Ising model on the star lattice, with J₁, J₂, J₃, W and h

The infinite star lattice has sites (0,−5), (−5,0), (5,0), (3,1), (1,3), (0,5), repeated with periods (4,4) and (−4,8), with metric R² = x² + xy + y². Each site has a spin σ = ±1, and H = Σ J σᵢσⱼ + Σ W σᵢσⱼσₖ − Σ h σᵢ, counting each pair once, with couplings labelled by symmetry class. W acts on every image of the triangle (5,0), (3,1), (1,3) (2 per site).

class | R² | example | pairs per site
1 | 3 | (5,0) to (3,1) | 1
2 | 4 | (3,1) to (1,3) | 1/2
3 | 13 | (5,0) to (1,3) | 2

Bound the ground-state energy per site, E₀, for (J₁, J₂, J₃, W, h) = (4, 1, 1, 1, 11), (10, 5, 1, 1, 2) and (6, 4, 4, −3, 2).

With spatial averages M = ⟨σ⟩, C = ⟨σᵢσⱼ⟩ and T = ⟨σᵢσⱼσₖ⟩, the energy per site is E = J₁C₁ + (1/2)J₂C₂ + 2J₃C₃ + 2WT − hM. An inequality that holds in every state of a small cluster can be averaged over all the cluster's symmetry images. That makes it a linear constraint on these moments in any configuration, periodic or not. Below, a, b, c, … are the values on a cluster's sites, in order, and brackets give the classes of their pairs. Each step adds a constraint that the last optimum violates, and minimizes E again. The steps were picked from a wider search, with the final certificate known.

For (4, 1, 1, 1, 11), E = −11M + 4C₁ + (1/2)C₂ + 2C₃ + 2T. Term by term, E ≥ −39/2 at the moments (M, C₁, C₂, C₃, T) = (1, −1, −1, −1, −1).
On the pair a (5,0), b (3,1) [in class 1], L₁ = ⟨(1−a)(1−b)⟩ = 1 − 2M + C₁ ≥ 0. It was −2 at the last optimum; now linear programming gives E ≥ −23/2 at (1, 1, −1, −1, −1).
On (5,0), (1,3) [in class 3], L₂ = ⟨(1−a)(1−b)⟩ = 1 − 2M + C₃ ≥ 0. It was −2; now E ≥ −17/2 at (0, −1, −1, −1, −1).
On the triangle a (4,−1), b (5,0), c (1,3) [ab in class 1; ac, bc in 3], ⟨(a+b+c)²⟩ = 3 + 2C₁ + 4C₃ ≥ 1, as the sum is odd, so L₃ = 1 + C₁ + 2C₃ ≥ 0. It was −2; now E ≥ −49/6 at (1/3, −1/3, −1, −1/3, −1).
On (3,1), (1,3) [in class 2], L₄ = ⟨(1−a)(1−b)⟩ = 1 − 2M + C₂ ≥ 0. It was −2/3; now E ≥ −47/6 at (1/3, −1/3, −1/3, −1/3, −1).
On a (4,−1), b (5,0), c (3,1), d (1,3) [ab, ac, bc in 1; cd in 2; ad, bd in 3], ⟨(a+b+c+d−1)²⟩ = 5 − 8M + 6C₁ + 2C₂ + 4C₃ ≥ 1, so L₅ = 2 − 4M + 3C₁ + C₂ + 2C₃ ≥ 0. It was −4/3; now E ≥ −15/2 at (1/2, 0, 0, 0, −1).
On (5,0), (3,1), (1,3) [ab in 1; bc in 2; ac in 3; abc in T], L₆ = ⟨(1−a)(1−b)(1+c)⟩ = 1 − M + C₁ − C₂ − C₃ + T ≥ 0. It was −1/2; now E ≥ −229/34 at (7/17, 1/17, −3/17, −3/17, −1).
On the sites of L₆, L₇ = ⟨(1+a)(1−b)(1−c)⟩ = 1 − M − C₁ + C₂ − C₃ + T ≥ 0. It was −8/17; now E ≥ −13/2 at (1/2, 0, 0, 0, −1/2).
The certificate is E + 13/2 = 2L₂ + (1/2)L₄ + L₅ + (3/2)L₆ + (1/2)L₇, in which no term is negative. From above, a search of periodic cells suggests σ = −1 only at (−1,−3), (4,−3), (7,0), (−4,3), (1,3), (1,8), with periods (8,8), (−8,16) (24-site cell). Per cell 12 of 24, 6 of 12 and 24 of 48 pairs are antiparallel, which matches the optimum, so E₀ = −13/2.
Relative to the ordering energy (a uniformly random configuration’s energy minus this one’s), 13/2, the gap went 200%, 77%, 31%, 26%, 21%, 15%, 3.6%, 0, and dropping one constraint reopens it to 62% (L₂), 21% (L₅), 14% (L₆) or 3.6% (L₇). Dropping just L₄ costs nothing. For general couplings the multipliers are (4J₃ + 2W + h − 2J₁ − J₂)/4 on L₂, (h − 4J₃ − 6W)/2 on L₄, (2J₁ + J₂ + 4J₃ + 6W − h)/8 on L₅, (2J₁ − 3J₂ − 12J₃ − 2W + 3h)/16 on L₆ and (3J₂ + 12J₃ + 34W − 2J₁ − 3h)/16 on L₇. Varying h alone, the proof holds for 10 ≤ h ≤ 41/3.

For (10, 5, 1, 1, 2), E = −2M + 10C₁ + (5/2)C₂ + 2C₃ + 2T. With L₁ to L₇, E ≥ −27/2 at (−1/2, −1, −1, 0, −1).
On (4,−1), (5,0), (3,1) [all pairs in class 1], (a+b+c)² ≥ 1 gives L₈ = 1 + 3C₁ ≥ 0. It was −2; now E ≥ −47/6 at (−1/6, −1/3, −1, −1/3, −5/6).
On (5,0), (3,1), (1,3) [ab in 1; bc in 2; ac in 3], (a+b+c)² ≥ 1 gives L₉ = 1 + C₁ + C₂ + C₃ ≥ 0. It was −2/3; now E ≥ −377/54 at (1/27, −1/3, −13/27, −5/27, −1).
On a (4,−1), b (5,0), c (3,1), d (1,3), add these lines, whose means follow the arrows:
  ab → C₁
  acd + bcd → 2T
Over 2⁴ states the least sum is −1, so L₁₀ = 1 + C₁ + 2T ≥ 0. It was −4/3; now E ≥ −107/18 at (1/9, −1/3, −7/9, 1/9, −1/3).
The certificate is E + 107/18 = (2/3)L₄ + (1/6)L₅ + (41/18)L₈ + (5/3)L₉ + L₁₀. Take σ = −1 only at (1,−4), (−1,−3), (4,−3), (5,0), (−4,1), (1,3), (−1,4), (7,5), with periods (12,0), (0,12) (18-site cell). Per cell 12 of 18, 8 of 9 and 16 of 36 pairs are antiparallel, which matches the optimum, so E₀ = −107/18.
Relative to the ordering energy, 107/18, the gap went 127%, 32%, 17%, 0, and dropping one constraint reopens it to 3.7% (L₅), 77% (L₈), 15% (L₉) or 17% (L₁₀). Dropping just L₄ costs nothing. The simpler choice of σ = −1 only where 2x + y ≡ 1, 2 mod 6 (6-site cell) has moments (0, −1/3, −1, 1/3, 0), so the certificate's nonzero terms are L₅ = 2/3 and L₁₀ = 2/3, and it lies (1/6)·(2/3) + 2/3 = 7/9 above the lower bound.

For (6, 4, 4, −3, 2), E = −2M + 6C₁ + 2C₂ + 8C₃ − 6T. With L₁ to L₁₀, E ≥ −34/3 at (0, −1/3, −1/3, −1/3, 1).
On the sites of L₆, L₁₁ = ⟨(1−a)(1−b)(1−c)⟩ = 1 − 3M + C₁ + C₂ + C₃ − T ≥ 0. It was −1; now E ≥ −32/3 at (−1/3, −1/3, −1/3, −1/3, 1).
On the sites of L₁₀, add:
  ab → C₁
  −(acd + bcd) → −2T
Over 2⁴ states the least sum is −1, so L₁₂ = 1 + C₁ − 2T ≥ 0. It was −4/3; now E ≥ −28/3 at (−1/3, 1, −1, −1, 1).
On the sites of L₂, L₁₃ = ⟨(1+a)(1+b)⟩ = 1 + 2M + C₃ ≥ 0. It was −2/3; now E ≥ −8 at (0, 1, 0, −1, 1).
The certificate is E + 8 = 2L₃ + 2L₁₁ + 2L₁₂ + 2L₁₃. Take σ = +1 only where 7x + 2y ≡ 1, 2, 8, 10, 16, 17 mod 18 (18-site cell). Per cell 8 of 18, 6 of 9 and 28 of 36 pairs are antiparallel, and the moments are (−1/9, 1/9, −1/3, −5/9, 5/9), so −8 ≤ E₀ ≤ −68/9. The gap, 2·(2/9) = 4/9, comes from L₁₃ = 2/9. The search did not close it.
Relative to the ordering energy, 68/9, the gap went 50%, 41%, 24%, 5.9%, and dropping one constraint widens it to 38% (L₃), 32% (L₁₁), 41% (L₁₂) or 24% (L₁₃). The simpler choice of σ = −1 only where x ≡ 0 mod 2 (6-site cell) has moments (1/3, −1/3, 1, −1/3, 1/3), so the certificate's nonzero term is L₁₃ = 4/3, and it lies 2·(4/3) = 8/3 above the lower bound.

The searches whose results were kept took 0.5 s.